Three lower bounds compared for a linear-plus-quadratic potential in three dimensions

A particle in three dimensions has H = −∇² + V with V = 4r² + r/2 (ħ²/2m = 1). E₀ is its lowest energy with angular momentum ℓ = 1. Bound E₀ by a solvable potential, by a factorization and by Temple's inequality.

Bounds are rounded outwards (lower ones down, upper ones up). Gaps, percentages and ratios of misses come from the rounded numbers as printed.

Writing ψ = rYf(r), with Y a spherical harmonic, makes f a radial function in 5 dimensions, with ∇²f = f″ + 4f′/r and weight r⁴.

The isotonic potential V₀ = 4r² − 59/(400r²) has levels eₙ = 2(4n + 49/10). Since
  r²(V − V₀ − 5/8) = r³/2 − 5r²/8 + 59/400 = (r − 5/6)²(r/2 + 5/24) + 61/21600 ≥ 0
min–max gives E₀ ≥ 49/5 + 5/8 = 417/40.

For real W(r), integrating ‖f′ + Wf‖² by parts gives H = A†A + U, with A = d/dr + W and U = V + div W − W², where div W = W′ + 4W/r (it is enough to treat f that vanish near r = 0). As A†A ≥ 0, E₀ ≥ inf U, and a number lies under U if the difference can be written with no negative term. With W = br + a, U = (4 − b²)r² + (1/2 − 2ab)r + 5b − a² + 4a/r, and inf U is largest near a = 0.0615 and b = 2.00. For W = 2r + 1/15,
  div W = 10 + 4/(15r) and W² = 4r² + 4r/15 + 1/225
  U = 7r/30 + 2249/225 + 4/(15r)
  r(U − 1049/100) = 7r²/30 − 89r/180 + 4/15 = (7/30)(r − 89/84)² + 143/30240 ≥ 0
so E₀ ≥ 1049/100 = 10.49.

Let E₁ be the next level in this sector. The harmonic potential V₀ = 4r² has levels eₙ = 2(4n + 5). Since
  V − V₀ = r/2 ≥ 0
min–max gives E₁ ≥ 18. If E₁ ≥ ρ, then (H − E₀)(H − ρ) ≥ 0, so a state of mean energy η < ρ and variance σ² gives Temple's bounds η − σ²/(ρ − η) ≤ E₀ ≤ η.

For f = φ = e^(−5r/2), (H + 25/4)f = (4r² + r/2 + 10/r)φ. Averaging over the normalized φ², ⟨rⁿ⁺¹⟩/⟨rⁿ⟩ = (n + 5)/5, so ⟨1/r²⟩ = 25/12, ⟨1/r⟩ = 5/4, ⟨r⟩ = 1, ⟨r²⟩ = 6/5, ⟨r³⟩ = 42/25 and ⟨r⁴⟩ = 336/125. Then
  (f, (H + 25/4)f) = ⟨4r² + r/2 + 10/r⟩ = 24/5 + 1/2 + 25/2 = 89/5
  ‖(H + 25/4)f‖² = ⟨16r⁴ + 4r³ + r²/4 + 80r + 10 + 100/r²⟩ = 5376/125 + 168/25 + 3/10 + 80 + 10 + 625/3 = 261271/750
so η = −25/4 + 89/5 = 231/20 and σ² = 261271/750 − (89/5)² = 23641/750. Thus E₀ ≥ 231/20 − (23641/750)/(18 − 231/20) > 6.66.

So 10.49 ≤ E₀ ≤ 11.55, a gap of 10% of the height above the bottom of the well. Numerically (uncertified) E₀ ≈ 10.528. On the same scale the lower bounds 10.42, 10.49 and 6.66 miss it by 1.0%, 0.36% and 37%, and the upper by 9.7%. Here the factorization comes 0.108/0.038 ≈ 2.8 times closer than the solvable potential.